Counting the levels of ON¹⁴⁺ under −8 at R = 0.5

An electron in ℝ³ has H = −½Δ − 8/r_A − 7/r_B in atomic units, with A and B fixed 0.5 apart. How many states, not counting spin, lie below E = −8?

Intervals for energies are rounded outwards (lower ends down, upper ends up). The percentage comes from the printed numbers.

The united atom, of charge 15, has n < 15/4 there, or 1 + 4 + 9 = 14 states. The classical phase space holds 16.4. None of this is a proof.

With ξ = (r_A+r_B)/0.5, η = (r_B−r_A)/0.5 and axial angular momentum ±m, 2r_Ar_B(H + 8) splits into
X = −∂(ξ²−1)∂ + m²/(ξ²−1) + (ξ²−1) − 7.5ξ and Y = −∂(1−η²)∂ + m²/(1−η²) + (1−η²) − 0.5η.
Its positive prefactor keeps the number of negative directions, so each pair of eigenvalues with αᵢ + βⱼ < 0 is one level under −8, whose united-atom name has l = j+m and n = i+l+1. On Laguerre and Legendre series X and Y are diagonal plus squares. Dropping all squares gives αᵢ ≥ 2(2i+m+1) − m²/4 − 17.8125 and βⱼ ≥ l(l+1) − 0.5. Keeping the squares among the first N and L coefficients raises these floors, and setting the other coefficients to zero gives ceilings. That brackets the number of levels at each m:
N | L | m=0 | m=1 | m=2 | m≥3 | states | time
0 | 0 | 0–14 | 0–8 | 0–3 | 0–1 | 0–38 | 1 ms
2 | 3 | 5–12 | 3–5 | 1 | 0 | 13–24 | 5 ms
3 | 5 | 7–9 | 3 | 1 | 0 | 15–17 | 9 ms
4 | 7 | 7 | 3 | 1 | 0 | 15 | 8 ms

Here are the eigenvalues, each certified to a unit in its last place, and the last β with which each α has a negative sum. All of them grow with m, so the first empty m ends the list.
m = 0: α = −11.56, −6.74, −1.57, 5.78, …; β = 0.60, 2.43, 6.49, 12.49, …. −11.56 pairs up to 6.49 (1sσ to 3dσ); −6.74 pairs up to 6.49 (2sσ to 4dσ); −1.57 pairs up to 0.60 (3sσ).
m = 1: α = −11.3, −5.3, 1.4, …; β = 2.8, 6.6, 12.5, …. −11.3 pairs up to 6.6 (2pπ, 3dπ); −5.3 pairs up to 2.8 (3pπ).
m = 2: α = −10.8, −3.8, …; β = 6.8, 12.7, …. −10.8 pairs up to 6.8 (3dδ).
m = 3: α = −10.1, …; β = 12.9, …. No sum is negative.
That makes exactly 7 + 2×(3 + 1) = 15 states.

Compared with the united atom, 4dσ has sunk below −8. As 15 > 14, merging the nuclei, which does bound the ground state from below, fails for excited ones. The last level in is 4dσ, in [−8.26, −8.25], and the first out is 4pσ, in [−7.43, −7.42]. Phase space was 9.3% too high.

At R = 1, X's last terms become 4(ξ²−1) − 15ξ, and Y's 4(1−η²) − η.
m = 0: α = −15.2, −9.1, 0.2, …; β = 2.1, 3.8, 8.1, 14.0, 22.0, …. −15.2 pairs up to 14.0 (1sσ to 4fσ); −9.1 pairs up to 8.1 (2sσ to 4dσ).
m = 1: α = −13.8, −5.4, 5.4, …; β = 5.0, 8.3, 14.2, …. −13.8 pairs up to 8.3 (2pπ, 3dπ); −5.4 pairs up to 5.0 (3pπ).
m = 2: α = −11.9, −1.8, …; β = 9.4, 14.6, …. −11.9 pairs up to 9.4 (3dδ).
m = 3: α = −9.8, …; β = 15.5, …. No sum is negative.
That makes exactly 7 + 2×(3 + 1) = 15 states. From R = 0.5, the list gains 4fσ but loses 3sσ.

At R = 2, X's last terms become 16(ξ²−1) − 30ξ, and Y's 16(1−η²) − 2η.
m = 0: α = −25.3, −12.4, 4.7, …; β = 5.2, 8.6, 16.0, 20.5, 28.4, …. −25.3 pairs up to 20.5 (1sσ to 4fσ); −12.4 pairs up to 8.6 (2sσ, 3pσ).
m = 1: α = −20.1, −4.8, …; β = 12.2, 15.0, 21.4, …. −20.1 pairs up to 15.0 (2pπ, 3dπ).
m = 2: α = −14.6, …; β = 18.7, …. No sum is negative.
That makes exactly 6 + 2×(2) = 10 states. From R = 0.5, the list gains 4fσ but loses 3dδ, 3pπ, 3sσ and 4dσ.